Boundary terms in a cluster bound for the attractive Hubbard model on the hyperhoneycomb lattice at n = 1

Spin-½ electrons move on an infinite three-dimensional lattice with sites A, B, C and D in each cell. Each cell's bonds, with the far end's cell offset in brackets, are of two types:
  α (zigzag chains): A–B, C–D, B–A(1,0,0), D–C(0,1,0)
  β (between chains): B–C, D–A(0,0,1)
Each site has three bonds.

  H = −Σ_bonds t T_ij + Σ_sites (U/2) q_i²,

with T_ij = Σ_σ (c†_iσ c_jσ + h.c.) and q_i = n_i − 1. Here t = 1 and U = −4. There is n = 1 electron per site, and e is the ground-state energy per site.

Take the cluster A001 B001 C001 D100 A101 B101, with sites numbered 1 to 6 in that order. Sites are named by position, so B100 is site B of cell (1,0,0). Which equalities between the means of equivalent operators raise its lower bound on e most, once the weights of H's own terms are optimized?

Bounds are rounded outwards (lower ones down, upper ones up). Gaps and percentages come from the printed numbers.

Averaging a ground state over the lattice's symmetries keeps its energy and gives equivalent terms equal means. All sites are equivalent. So if a cluster operator h has the same total coefficient, for each type of term, as one cell of H, then 4e = ⟨h⟩, which is at least the lowest level λ of h over all sectors of particle number and Sᶻ. Particle–hole symmetry makes a chemical potential unnecessary. A cluster's means refer to the lowest state of h, or to a mixture if there are several. The cluster has the bonds α 12 25 56, β 23 45. Equal weights give
  h = −(4/3)(T_12 + T_25 + T_56) − (T_23 + T_45) − (4/3)(q_1² + q_2² + q_3² + q_4² + q_5² + q_6²),
and e ≥ −3.1554. The largest sector has 400 states. Some of the means that should agree are (uncertified)
  q_1² 0.756, q_2² 0.647, q_3² 0.872;
  T_12 1.405, T_25 0.771.
The optimized weights round to
  h = −1.93(T_12 + T_56)/2 − 2.07 T_25 − 2(T_23 + T_45)/2 − 0.18(q_1² + q_6²)/2 − 7.53(q_2² + q_5²)/2 − 0.29(q_3² + q_4²)/2.
With 0, 1, 2, … electrons the lowest levels are about −8.00, −8.69, −10.88, −11.25, −11.841, −11.78, −11.847, −11.78, −11.841, −11.25, −10.88, −8.69, −8.00. The proved minimum gives e ≥ −11.8472/4 = −2.9618.

Upper bounds come from trial states. Uncorrelated sites, filled at random so as to minimize just the on-site terms, have energy −2. A Hartree–Fock state (densities that differ by up to 1.38 on equivalent sites) gives e ≤ −2.6661. Separate rods holding 5/6 of the bonds, in matrix-product states of bond dimension 120, give e ≤ −2.6244. A gap is the distance from a lower bound to −2.6661, relative to the energy −2 + 2.6661 = 0.6661 gained over the uncorrelated sites.

If operators F and G are equivalent in the lattice, a multiple of F − G may be added to h, and the best one forces ⟨F⟩ = ⟨G⟩. Below, operators are averaged over the permutations generated by (1 6)(2 5)(3 4). We write S_i for the spin at i, P_ij = c†_i↑ c†_i↓ c_j↓ c_j↑ + h.c., X_ij = Σ_σ (c†_iσ c_jσ + h.c.)(n_i,−σ − ½), Y_ij = Σ_σ (c†_iσ c_jσ + h.c.)(n_i,−σ − n_j,−σ)², S_ij = ½ c†_i σ c_j + h.c. (σ being the Pauli matrices) and R_kij = c†_k↑ c†_k↓ (c_i↓ c_j↑ + c_j↓ c_i↑) + h.c. For the five types of operator whose means disagree most, among simple ones on up to three orbitals, imposing just the most violated relation gives
  X_24 − X_13, with mean 0.179: e ≥ −2.9481;
  X_35 − X_31, with mean 0.178: e ≥ −2.9512;
  P_13 − P_24, with mean 0.118: e ≥ −2.9520;
  q_1 q_3 − q_2 q_4, with mean 0.118: e ≥ −2.9586;
  q_1² T_23 − q_2² T_45, with mean 0.090: e ≥ −2.9519.
Each step below makes such trials and keeps the best, reoptimizing all coefficients. An arrow is a translation, and ~ another symmetry.
step | F | G | their sites | ⟨F⟩, ⟨G⟩ before | both after | lower bound | its rise as a share of the starting gap
1 | X_24 | X_13 | B001 D100 ~ A001 C001 | −0.001, −0.180 | −0.018 | −2.9481 | 4.6%
2 | R_213 | R_235 | B001 A001 C001 ~ B001 C001 A101 | 0.445, 0.360 | 0.390 | −2.9450 | 1.0%
3 | X_35 | X_31 | C001 A101 ~ C001 A001 | 0.001, −0.093 | −0.033 | −2.9426 | 0.8%
4 | R_135 | R_246 | A001 C001 A101 ~ B001 D100 B101 | 0.037, −0.010 | 0.006 | −2.9413 | 0.4%
5 | P_13 | P_24 | A001 C001 ~ B001 D100 | 0.128, 0.083 | 0.087 | −2.9400 | 0.4%
6 | X_26 | X_15 | B001 B101 ~ A001 A101 | 0.001, −0.029 | −0.008 | −2.9390 | 0.3%
7 | Y_12 | Y_25 | A001 B001 ~ B001 A101 | 0.738, 0.720 | 0.732 | −2.9380 | 0.3%
8 | S_2·S_46 | S_1·S_35 | B001 D100 B101 ~ A001 C001 A101 | −0.008, −0.016 | −0.009 | −2.9374 | 0.2%
9 | P_12 | P_25 | A001 B001 ~ B001 A101 | 0.302, 0.294 | 0.299 | −2.9370 | 0.1%
10 | q_2 T_35 | q_2 T_13 | B001 C001 A101 ~ B001 A001 C001 | −0.368, −0.380 | −0.375 | −2.9368 | 0.1%
11 | q_1² T_23 | q_2² T_45 | A001 B001 C001 ~ B001 D100 A101 | 0.706, 0.703 | 0.704 | −2.9368 | 0%

At step 2 the largest mismatch, 0.087 between X_35 and X_31, would have gained 0.0013, against 0.0031 for the one kept.

Optimizing the weights of H's terms imposes 3 relations and gives −2.9618. Whole families add to that:
family | more relations | lower bound | share of that gap closed
+ q_k² S_i·S_j | 5 | −2.9452 | 5.6%
+ S_i·S_j | 2 | −2.9458 | 5.4%
+ X_ij | 3 | −2.9465 | 5.2%
+ P_ij | 2 | −2.9500 | 4.0%
+ q_k² T_ij | 3 | −2.9503 | 3.9%
+ q_i q_j | 2 | −2.9557 | 2.1%
+ S_k·S_ij | 2 | −2.9559 | 2.0%
+ q_i² q_j² | 2 | −2.9577 | 1.4%
+ R_kij | 2 | −2.9591 | 0.9%
+ q_k T_ij | 2 | −2.9599 | 0.6%
+ Y_ij | 1 | −2.9601 | 0.6%
+ the families on up to two orbitals together | 12 | −2.9388 | 7.8%
+ the families on up to three orbitals together | 26 | −2.9361 | 8.7%
The first eight families' largest mismatches at the optimized weights are q_2² S_3·S_5 −0.015 against q_2² S_1·S_3 −0.071; S_2·S_4 −0.007 against S_1·S_3 −0.081; X_24 −0.001 against X_13 −0.180; P_13 0.181 against P_24 0.063; q_1² T_23 0.821 against q_2² T_45 0.731; q_1 q_3 0.181 against q_2 q_4 0.063; S_2·S_46 −0.013 against S_1·S_35 −0.037; q_1² q_3² 0.542 against q_2² q_4² 0.517.
The last row took 1 s from a warm start, and the eleven chosen relations reach 97% of its gain over their starting point.

The gap 0.2700 of the best bound splits among the terms of H by the difference of their uncertified means:
term | coefficient per site | mean in the bound | in the best trial state | part of the gap
q_i² | −2 | 0.7054 | 0.7376 | −0.064
T_ij on α bonds | −1 | 1.0220 | 0.7941 | 0.228
T_ij on β bonds | −0.5 | 1.0066 | 0.7937 | 0.106

Result: −2.9361 ≤ e ≤ −2.6661, a gap of 41%. The lower bound comes from adding the families on up to three orbitals together, by a separate certificate that is not shown.